Weighted clusters for the spin-1/2 Heisenberg model on the triangle-decorated square-octagon lattice, J = (1, 1, 1, 1)

Spins 1/2 sit on the infinite square-octagon lattice with an extra site joined to both ends of every bond. Its 2D cell has ten sites (A1 to A4, B1 to B4, C1, C2), and A4(0,−1) is A4 shifted by (0,−1) cells. Each cell's 18 bonds form four symmetry classes:
class 1, J₁ = 1: A1–A2, A1–A3, A2–A4, A3–A4 (original bonds, making squares)
class 2, J₂ = 1: A1–B1, A1–B4, A2–B1, A2–B3, A3–B2, A3–B4, A4–B2, A4–B3 (making octagons)
class 3, J₃ = 1: A1–A4(0,−1), A2–A3(−1,0) (original bonds, making dimers)
class 4, J₄ = 1: A1–C1, A2–C2, A3–C2(1,0), A4–C1(0,1) (making three-site paths)
H = Σ J Sᵢ·Sⱼ counts each bond once, with ħ = 1. Bound the ground-state energy per site, e.

Bounds are rounded outwards (lower ones down, upper ones up), and a tiny safety margin can shift even round values. Gaps and percentages come from the printed numbers.

Let c₁, c₂, c₃, c₄ be the means of ⟨S·S⟩ over each class. Then e = 0.4 c₁ + 0.8 c₂ + 0.2 c₃ + 0.4 c₄. Adding angular momenta shows c₃ + 2c₄ ≥ −3/4 on a triangle (A1, C1, A4(0,−1)) and c₁ + 2c₂ ≥ −3/4 on a triangle (A1, A2, B1). Multiplying by 0.2 and 0.4 and summing gives e ≥ −0.4500.

Any state bounds e from above. These repeat a unit along the given cell vectors, perhaps with commuting or disjoint gates on top, so that interval arithmetic can evaluate them on the infinite lattice.
optimized unit | repeated by | e ≤
20 unentangled spins | (1,1) (1,−1) | −0.225 + 10⁻⁶
ten spins with 18 commuting gates exp(−iθSᶻSᶻ), one a bond, in local axes | (1,0) (0,1) | −0.3601
two 10-site clusters | (1,1) (1,−1) | −0.3875
one 10-site cluster joined by two 4-site gates | (1,0) (0,1) | −0.3944

For Anderson's cluster bound, spread one cell's total couplings, 4 for c₁, 8 for c₂, 2 for c₃ and 4 for c₄, over the matching terms in a cluster, to make an operator W. Averaged over its symmetry copies, ⟨W⟩ = 10e in the ground state, so e ≥ λ/10 for its lowest eigenvalue λ. The weights can be tuned, and other terms added with weights that cancel over equivalent places, since neither changes that average. These are six of 50 clusters tried with tuned weights, each the best trade-off of bound and simplicity in its size range, except V, picked as a weaker contrast:
I, A1 with its six neighbours: A1, A4(0,−1), C1, A2, A3, B1, B4
II, A1 with its six neighbours and two further sites: A1, A4(0,−1), C1, A2, A3, B1, B4, B2(0,−1), B3(0,−1)
III, B1 with its two neighbours and eight further sites: B1, A1, A2, A3, A4, B3, B4, C1, C2, A3(−1,0), A4(0,−1)
IV, B1 with its two neighbours and ten further sites: B1, A1, A2, A3, A4, B3, B4, C1, C2, A3(−1,0), A4(0,−1), B3(0,−1), B4(−1,0)
V, a class-1 bond with eight of its nine neighbours and three further sites: A1, A2, A3, A4, B2, B3, B4, C1, C2, A3(−1,0), A4(0,−1), B3(0,−1), B4(−1,0)
VI, a class-1 square with its twelve neighbours: A1, A2, A4, A3, B1, B2, B3, B4, C1, C2, C1(0,1), C2(1,0), A1(0,1), A2(1,0), A3(−1,0), A4(0,−1)

The table has certified lower bounds on e, with the number of free weights in brackets. The gap is from a row's best bound to the best trial state's energy, relative to that energy's magnitude, 0.3944.
cluster | sites | bonds by class | equal weights | tuned weights | added pair terms | added four-site terms | gap | seconds
I | 7 | 2+4+1+2 | −0.4501 | −0.4148 (2) | none free | none free | 5.2% | <0.1
II | 9 | 2+6+1+2 | −0.4997 | −0.4142 (3) | −0.4122 (6) | −0.4107 (30) | 4.1% | 0.4
III | 11 | 4+6+2+4 | −0.4905 | −0.4094 (5) | −0.4079 (11) | −0.4061 (111) | 3.0% | 8
IV | 13 | 4+8+2+4 | −0.5125 | −0.4093 (6) | −0.4073 (14) | not run | 3.3% | 3
V | 13 | 4+8+2+4 | −0.5137 | −0.4501 (6) | −0.4501 (14) | not run | 14% | 2
VI | 16 | 4+8+4+8 | −0.4501 | −0.4051 (1) | none free | not run | 2.7% | 15
On VI, tuned weights close 81% of the gap from −0.4501 and added pair terms none. The 11 sites of III beat the 13 of V by 0.044.

Number the sites of VI from 1 to 16. Each row's terms share its weight evenly.
for | terms | equal weight | mean in a ground state of that W | tuned weight
c₁ | 1–2, 1–4, 2–3, 3–4 | 4 | −0.012 | 4
c₂ | 1–5, 1–8, 2–5, 2–7, 3–6, 3–7, 4–6, 4–8 | 8 | −0.369 | 8
c₃ | 1–16, 2–15, 3–13, 4–14 | 2 | 0.000 | 2
c₄ | 1–9, 2–10, 3–11, 4–12 | 2 | 0.000 | 2.8
c₄ | 9–16, 10–15, 11–13, 12–14 | 2 | −0.750 | 1.2
Equal weights let c₄ be −0.750 on 9–16 but 0.000 on the equivalent 1–9. Tuning gives these two terms the weights 0.30 and 0.70, and both means become −0.354 in a mixture of the tuned W's lowest states. For total Sᶻ = 0, 1, 2, 3, 4, W's lowest levels are −4.0514, −4.0514, −4.0463, −4.0191, −3.9853, and no other sector goes below the least of them. With these rounded weights, interval Cholesky factorization proves W ≥ −4.0514, so e ≥ −0.4052. The table's −0.4051 comes from a separate certificate, with the weights tuned to seven decimals.

The best lower bound is the table's entry for VI with tuned weights, whose certificate isn't printed. So −0.4051 ≤ e ≤ −0.3944, which is 0.1694 to 0.1801 below the unentangled state's −0.225. Diagonalizing 20 sites with periods (1,1) (1,−1) gives an uncertified −0.4013.
uncertified mean | optimum of cluster VI | best trial state | difference × coefficient in e
c₁ | −0.0012 | 0.0415 | 0.0171
c₂ | −0.3345 | −0.3517 | −0.0138
c₃ | 0.0225 | 0.0396 | 0.0034
c₄ | −0.3536 | −0.3441 | 0.0038
The last column adds up to 0.0105, which differs from cluster VI's gap of 0.0107 owing to rounding.

Retuning cluster IV, without added terms, at other values of J₂ gives these bounds, beside its uncertified means:
J₂ | e ≥ | c₁ | c₂ | c₃ | c₄
0.25 | −0.3047 | −0.41 | −0.04 | −0.03 | −0.31
0.5 | −0.3195 | −0.35 | −0.11 | −0.01 | −0.33
0.75 | −0.3516 | −0.18 | −0.23 | 0.03 | −0.37
1.25 | −0.4815 | 0.08 | −0.39 | −0.004 | −0.32
1.5 | −0.5615 | 0.12 | −0.41 | −0.03 | −0.28
2 | −0.7309 | 0.16 | −0.43 | −0.05 | −0.23
Used as a trial state at another J₂, the original ground state has energy e + (0.8 c₂)(J₂ − 1), which can't be below that row's bound. Since e ≤ −0.3944, J₂ = 1.5 gives c₂ ≥ (−0.5615 + 0.3944)/0.4 ≥ −0.418 and J₂ = 0.75 gives c₂ ≤ (−0.3516 + 0.3944)/(−0.2) ≤ −0.214.